Delsarte–Yudin bounds for 15 pure states on ℂP³ with the Riesz repulsion 1/r⁵

N = 15 pure states of a system with 4 levels act as classical particles. Unit vectors x and y have the distance r = √(1 − |⟨x,y⟩|²). The energy E sums 1/r⁵ over all 105 pairs, and E₀ is its minimum.

Bounds are rounded outwards (lower ones down, upper ones up). Gaps come from the printed bounds.

With t = |⟨x,y⟩|², a pair has f(t) = 1/(1 − t)^(5/2). The zonal polynomials of ℂP³ are P₁ = (4t − 1)/3, P₂ = (15t² − 10t + 1)/6, P₃ = (56t³ − 63t² + 18t − 1)/10, P₄ = (210t⁴ − 336t³ + 168t² − 28t + 1)/15, … By the addition theorem, each structure factor S_k = 1 + (2/15) Σ_pairs P_k(t) is a sum of squares. For h = Σ c_k P_k,
E = 112.5 c₀ − 7.5 h(1) + Σ_pairs (f − h) + 7.5 Σ_(k≥1) c_k S_k,
so E₀ ≥ 112.5 c₀ − 7.5 h(1) if h ≤ f and c₁, c₂, … ≥ 0.

Where should h touch f? The uniform moments are ⟨t^j⟩ = 1/4, 1/10, … If S₁ to S_m vanished, a particle's 14 partners would have Σ t^j = 15⟨t^j⟩ − 1 = 11/4, 1/2, … up to j = m. Rule m, the Gauss or Radau quadrature for these sums, puts w partners at each root t of a polynomial. As f's derivatives are nonnegative, its Hermite interpolant there is an h ≤ f. Each has c_k ≥ 0, and proves E₀ ≥ 7.5 Σ w f. The last column is the rule's own 1 + Σ w P_(m+1)(t), which no real configuration can make negative. All entries are calculated from the unrounded t and w.
m | polynomial | t (w) | f(t) | lower bound | S_(m+1)
1 | 56t − 11 | 0.196 (14) | 1.728 | 181.396 | 0.10
At m = 2 the rule needs w = −1.1 at t = 0. Rule 1 has S₃ = 1.7, S₄ = 0.77, S₅ = 0.89, S₆ = 1.2, S₇ = 0.88, and nothing negative up to k = 12, so by duality those degrees add nothing.

The tangent at t = 0.2 is, to 5 decimals,
h = 1.74693 + 5.45915(t − 0.2)
= 0.6551 + 5.45915t
= 2.01989 + 4.09436 P₁.
Here f − h = (t − 0.2)² f⁽²⁾(ξ)/2 ≥ 0, h(1) = 6.11425 and E₀ ≥ 181.38.

The best of 1000 numerical descents has, numerically, 3 kinds of site (6 + 6 + 3), with t from 0.157 to 0.220. Its verified energy gives 181.396 ≤ E₀ ≤ 182.124. Relative to the upper bound, the gap is 0.40% at degree 1.

Of the remaining gap of 0.728, Σ (f − h) supplies 66.6% (all shares are uncertified, and from unrounded values). Here the trial's pairs are assigned to the relaxed optimum's nearest shell in t:
r | partners, relaxed | partners, trial | share of gap
0.896 | 14.0 | 14 | 66.6%
The S_k supply 33.4%. Forbidding P_k at degree 1 adds the last column to the relative gap. A 0 means zero within the solvers' tolerance.
k | c_k | relaxed S_k | trial S_k | share of gap | loss
1 | 4.03 | 0 | 0.0080 | 33.4% | 42%

No slack term can exceed the gap, so a ground state has every r ≥ 0.77 (by interval bounds on the last f − h; the trial's least is 0.883) and S₁ ≤ 0.728/(7.5c₁) ≤ 0.025.